A moment hierarchy for spins 1 on a triangulated polyhedron with 12 vertices

All 12 sites have spin s = 1. H = Σ J Sᵢ·Sⱼ over 30 bonds:
J = 1 on the path 1–2–…–12, 1–3, 1–4, 2–4, 2–10, 2–12, 3–5, 3–8, 3–12, 4–7, 4–10, 5–7, 5–8, 6–8, 7–9, 7–10, 8–12, 9–11, 9–12, 10–12
It has 531,441 states and 6 site symmetries. Enclose its ground-state energy E₀.

Bounds are rounded outwards (lower ones down, upper ones up). Gaps and percentages come from the printed bounds.

Luttinger–Tisza. The matrix J has det(x − J) = (x + 2)⁴(x − 1)(x² − 2x − 1)²(x³ − 3x² − 11x − 5). Its lowest eigenvalue is −2 (4-fold), so J + μ ⪰ 0 for μ = 2. Then H + ½Σ μSᵢ² is a sum of squares, and E₀ ≥ −½Σ μ s(s+1) = −½(12×2×2) ≥ −24.000. With s² instead, unentangled states have ⟨H⟩ ≥ −12.000.

Or split H into solvable pieces and their symmetry images, and add up the minima. S(A) sums the spins on the sites A:
  0.5 S(1,2,3,4)² ≥ 0; likewise S(5,6,7,8)² and S(9,10,11,12)²
  S₂·S(10,12) ≥ −1×(2 + 1) = −3; likewise S₅·S(3,4) and S₉·S(7,8)
  0.5 S(3,8,12)² ≥ 0; likewise S(4,7,10)²
Subtract the squares' s(s+1) terms, 9×2 = 18. So E₀ ≥ −3×3 − 18 = −27.

From above, couple spins of sizes a and b to c (a ⊗ b → c), step by step. In a coupled state Sᵢ acts as gᵢS(A) (projection theorem), with g = 1 at first. Joining A to B adds the energy K times the product S(A)·S(B), where K = Σ J gᵢgⱼ over the bonds between them:
  Align S(1,5) to 2: g = 1/2.
  Align S(2,11) to 2: g = 1/2.
  Align S(6,9) to 2: g = 1/2.
  S(1,5) with S₃, 2 ⊗ 1 → 1: product (2 − 6 − 2)/2 = −3, K = 2×1×(1/2) = 1, energy −3; g scales by (6 − 3)/2 = 3/2 and −1/2.
  S(6,9) with S₈, 2 ⊗ 1 → 1: product (2 − 6 − 2)/2 = −3, K = 2×1×(1/2) = 1, energy −3; g scales by (6 − 3)/2 = 3/2 and −1/2.
  S₄ with S(6,8,9), 1 ⊗ 1 → 2: product (6 − 2 − 2)/2 = 1, K = 0, energy 0; g scales by 1/2 and 1/2.
  S(1,3,5) with S₁₀, 1 ⊗ 1 → 2: product (6 − 2 − 2)/2 = 1, K = 0, energy 0; g scales by 1/2 and 1/2.
  S(1,3,5,10) with S(4,6,8,9), 2 ⊗ 2 → 2: product (6 − 6 − 6)/2 = −3, K = 3×1×(3/8)×(1/2) + 1×(−1/4)×(1/2) + 1×(−1/4)×(−1/4) + 1×(3/8)×(3/8) + 1×(−1/4)×(3/8) + 1×(1/2)×(1/2) = 51/64, energy −153/64; g scales by 1/2 and 1/2.
  S(2,11) with S₁₂, 2 ⊗ 1 → 1: product (2 − 6 − 2)/2 = −3, K = 2×1×(1/2) = 1, energy −3; g scales by (6 − 3)/2 = 3/2 and −1/2.
  S(2,11,12) with S₇, 1 ⊗ 1 → 2: product (6 − 2 − 2)/2 = 1, K = 0, energy 0; g scales by 1/2 and 1/2.
  S(1,3,4,5,6,8,9,10) with S(2,7,11,12), 2 ⊗ 2 → 0: product (0 − 6 − 6)/2 = −6, K = 51/64, energy −153/32.
So E₀ ≤ −3×3 − 153/64 − 153/32 = −1035/64, with S = 0.

Matrix-product states of spin 0 keeping 10, 30, 100 and 128 multiplets (1 s) certify E₀ ≤ −17.095, −17.609, −17.656 and −17.656. From below, minimize ⟨H⟩ over moments that obey ⟨O†O⟩ ≥ 0 for O in a growing span of operators, and two commutator conditions that any ground state meets. Quadratics are Sᵢ·Sⱼ, Sᵢ×Sⱼ and the symmetric traceless tensors SᵢᵃSⱼᵇ (also with i = j). Gaps are relative to the best trial energy, −17.656:
  the identity and the 12 spins, which is Luttinger–Tisza with the best μ (14 moments, <0.1 s): E₀ ≥ −24.000, gap 36%
  + quadratics on the 30 bonds (232 moments, 0.2 s): E₀ ≥ −18.742, gap 6.2%
  + quadratics on 60 pairs within distance 2 (404 moments, 0.8 s): E₀ ≥ −18.449, gap 4.5%
  + quadratics on all 66 pairs (415 moments, 0.9 s): E₀ ≥ −18.441, gap 4.4%
  + ⟨[H, Sᵢ·Sⱼ×Sₖ]⟩ = 0 (415 moments, 0.8 s): E₀ ≥ −18.414, gap 4.3%
  + ⟨[O†, [H, O]]⟩ ≥ 0 (415 moments, 4 s): E₀ ≥ −18.274, gap 3.5%
So −1.5229 ≤ E₀/12 ≤ −1.4713. Entanglement gains at least −12 + 17.656 = 5.656, and the enclosure's width, 0.618, is 11% of that.

The quadratics gain 5.559 in reaching −18.441. That bound falls to −19.213 (14% of the gain lost) without Sᵢ·Sⱼ, falls to −21.930 (63% of the gain lost) without Sᵢ×Sⱼ and falls to −18.446 (under 1% of the gain lost) without the tensors.

Uncertified mean ⟨Sᵢ·Sⱼ⟩ in the last relaxation (trial state in brackets), for 36 of the 66 pairs:
  distance 1: −0.841 (−0.799) on 3 pairs like 1–2, −0.997 (−1.034) on 6 pairs like 1–3, −0.063 (0.007) on 6 pairs like 2–3, −1.028 (−1.059) on 6 pairs like 2–10, 0.274 (0.424) on 3 pairs like 3–4, −0.674 (−0.669) on 6 pairs like 3–8
  distance 2: 0.811 (0.872) on 3 pairs like 1–5
  distance 3: −0.495 (−0.488) on 3 pairs like 1–6
The pieces' gap of 53% arises as the trial state's unrounded correlations give 0.5 S(1,2,3,4)² ≈ 1.6 against 0, S₂·S(10,12) ≈ −2.12 against −3 and 0.5 S(3,8,12)² ≈ 0.99 against 0.

With ⟨H⟩ at most the trial energy, quadratics and commutators certify that in any ground state ⟨Sᵢ·Sⱼ⟩, averaged over the 3 pairs like 3–4, is in [−0.818, 0.92], which leaves its sign open. Likewise S(S+1) ≤ 3, so the total spin is at most 1.